Weighted clusters for the mixed-field Ising antiferromagnet on the Kekulé honeycomb lattice, J = (1, 0.3), g = 0.6, h = 0.8

Spins 1/2 with Pauli matrices X, Y, Z sit on the infinite Kekulé honeycomb lattice. Its 2D cell has six sites (A1 to A6), and A6(0,−1) is A6 shifted by (0,−1) cells. Each cell's nine bonds form two symmetry classes:
class 1, J₁ = 1: A1–A2, A1–A4, A2–A3, A3–A6, A4–A5, A5–A6 (making hexagons)
class 2, J₂ = 0.3: A1–A6(0,−1), A2–A5(1,−1), A3–A4(1,0) (making dimers)
H = Σ J ZᵢZⱼ − h Σ Xᵢ − g Σ Zᵢ counts each bond once, with g = 0.6 and h = 0.8. Bound the ground-state energy per site, e.

Bounds are rounded outwards (lower ones down, upper ones up). Gaps and percentages come from the printed numbers.

Let z₁, z₂ be the means of ⟨ZZ⟩ over each class, x that of ⟨X⟩ over the sites and m that of ⟨Z⟩ over the sites. Then e = z₁ + 0.15 z₂ − 0.8 x − 0.6 m. A site's X term anticommutes with its half of its bonds plus its Z term, of norm 1.75. Their squares add, so e ≥ −√(0.8² + 1.75²) ≥ −1.9242.

Any state bounds e from above. These repeat a unit along the given cell vectors, perhaps with commuting or disjoint gates on top, so that interval arithmetic can evaluate them on the infinite lattice.
optimized unit | repeated by | e ≤
six unentangled spins | (1,0) (0,1) | −1.2980
six spins with 9 commuting gates exp(−iθSᶻSᶻ), one a bond, in local axes | (1,0) (0,1) | −1.3013
one 12-site cluster | (1,0) (1,−2) | −1.3015
one 12-site and one 6-site cluster joined by four 4-site and one 2-site gate | (1,1) (1,−2) | −1.3016

For Anderson's cluster bound, spread one cell's total couplings, 6 for z₁, 0.9 for z₂, −4.8 for x and −3.6 for m, over the matching terms in a cluster, to make an operator W. Averaged over its symmetry copies, ⟨W⟩ = 6e in the ground state, so e ≥ λ/6 for its lowest eigenvalue λ. The weights can be tuned, and other terms added with weights that cancel over equivalent places, since neither changes that average. These are six of 43 clusters tried with tuned weights, each the best trade-off of bound and simplicity in its size range, except II, picked as a weaker contrast:
I, A1 with two of its three neighbours and two further sites: A1, A2, A4, A3(−1,0), A5(1,−1)
II, a hexagon: A1, A4, A3(−1,0), A2(−1,0), A5(0,−1), A6(0,−1)
III, A1 with two of its three neighbours and four further sites: A1, A2, A4, A3(−1,0), A5(1,−1), A3, A5
IV, A1 with its three neighbours and five further sites: A1, A6(0,−1), A2, A4, A3, A5, A6, A4(1,0), A2(−1,1)
V, a class-1 bond with its four neighbours and four further sites: A1, A2, A3, A4, A6(0,−1), A5(1,−1), A5, A6, A3(−1,0), A4(1,0)
VI, a class-1 hexagon with its six neighbours: A1, A2, A3, A6, A5, A4, A1(0,1), A3(−1,0), A4(1,0), A6(0,−1), A2(−1,1), A5(1,−1)

The table has certified lower bounds on e, with the number of free weights in brackets. The gap is from a row's best bound to the best trial state's energy, relative to that energy's magnitude, 1.3016.
cluster | sites | bonds by class | equal weights | tuned weights | added pair terms | added three-site terms | gap | seconds
I | 5 | 2+2 | −1.5140 | −1.3157 (4) | −1.3157 (6) | none free | 1.1% | <0.1
II | 6 | 3+3 | −1.3377 | none free | none free | none free | 2.8% | <0.1
III | 7 | 4+2 | −1.5590 | −1.3051 (7) | −1.3039 (28) | −1.3037 (106) | 0.16% | 1
IV | 9 | 6+3 | −1.5096 | −1.3029 (4) | −1.3028 (11) | −1.3027 (41) | 0.085% | 1
V | 10 | 6+4 | −1.4777 | −1.3025 (12) | −1.3025 (85) | not run | 0.069% | 11
VI | 12 | 6+6 | −1.5552 | −1.3023 (2) | −1.3023 (3) | not run | 0.054% | 4
On VI, tuned weights close 99.7% of the gap from −1.5552 and added pair terms none. The 5 sites of I beat the 6 of II by 0.022.

Number the sites of III from 1 to 7. Each row's terms share its weight evenly.
for | terms | equal weight | mean in a ground state of that W | tuned weight
z₁ | 1–2, 1–3 | 3 | −0.945 | 4
z₁ | 2–6, 3–7 | 3 | −0.913 | 2
z₂ | 2–5, 3–4 | 0.9 | −0.783 | 0.9
x | 1 | −24/35 | 0.203 | −1.4
x | 2, 3 | −48/35 | 0.258 | −2.4
x | 4, 5 | −48/35 | 0.588 | −0.3
x | 6, 7 | −48/35 | 0.340 | −0.7
m | 1 | −18/35 | 0.978 | −1.1
m | 2, 3 | −36/35 | −0.963 | −1.8
m | 4, 5 | −36/35 | 0.809 | −0.2
m | 6, 7 | −36/35 | 0.938 | −0.5
Equal weights let m be −0.963 on site 2 but 0.978 on the equivalent site 1. Tuning gives these two terms the weights −0.90 and −1.1, and both means become 0.036 in a mixture of the tuned W's lowest states. With these rounded weights, interval Cholesky factorization proves W ≥ −7.8310, so e ≥ −1.3052. The table's −1.3051 comes from a separate certificate, with the weights tuned to seven decimals.

That optimum still tells apart operators that the lattice makes equivalent. Added terms equalize the set below, the best of up to four tried, using one of the 21 further free weights.
added terms | mean beforehand | weight
Z₁Z₄, Z₁Z₅ | 0.820 | −0.5
Z₄Z₇, Z₅Z₆ | 0.832 | 0.5
The eleven earlier weights are now 4.2, 1.8, 0.9, −1.7, −2.4, −0.3, −0.4, −1.2, −1.8, −0.2, −0.4. With this rounding, W ≥ −7.8280, so e ≥ −1.3047, a gain of 0.0005. The table's −1.3039 comes from a separate certificate, with all 28 free weights tuned to seven decimals.

The best lower bound is the table's entry for VI with tuned weights, whose certificate isn't printed. So −1.3023 ≤ e ≤ −1.3016. Diagonalizing 12 sites with periods (1,0) (1,−2) gives an uncertified −1.3018.

Retuning cluster V, without added terms, at other values of g gives these bounds, beside its uncertified means:
g | e ≥ | z₁ | z₂ | x | m
0 | −1.2929 | −0.87 | −0.86 | 0.37 | 0.00
0.2 | −1.2939 | −0.87 | −0.86 | 0.37 | 0.01
0.4 | −1.2970 | −0.86 | −0.85 | 0.38 | 0.02
0.8 | −1.3109 | −0.82 | −0.81 | 0.41 | 0.05
1 | −1.3230 | −0.78 | −0.77 | 0.44 | 0.07
1.4 | −1.3653 | −0.63 | −0.60 | 0.54 | 0.15
Used as a trial state at another g, the original ground state has energy e + (−m)(g − 0.6), which can't be below that row's bound. Since e ≤ −1.3016, g = 0.8 gives m ≤ (−1.3109 + 1.3016)/(−0.2) ≤ 0.047 and g = 0.4 gives m ≥ (−1.2970 + 1.3016)/0.2 ≥ 0.023.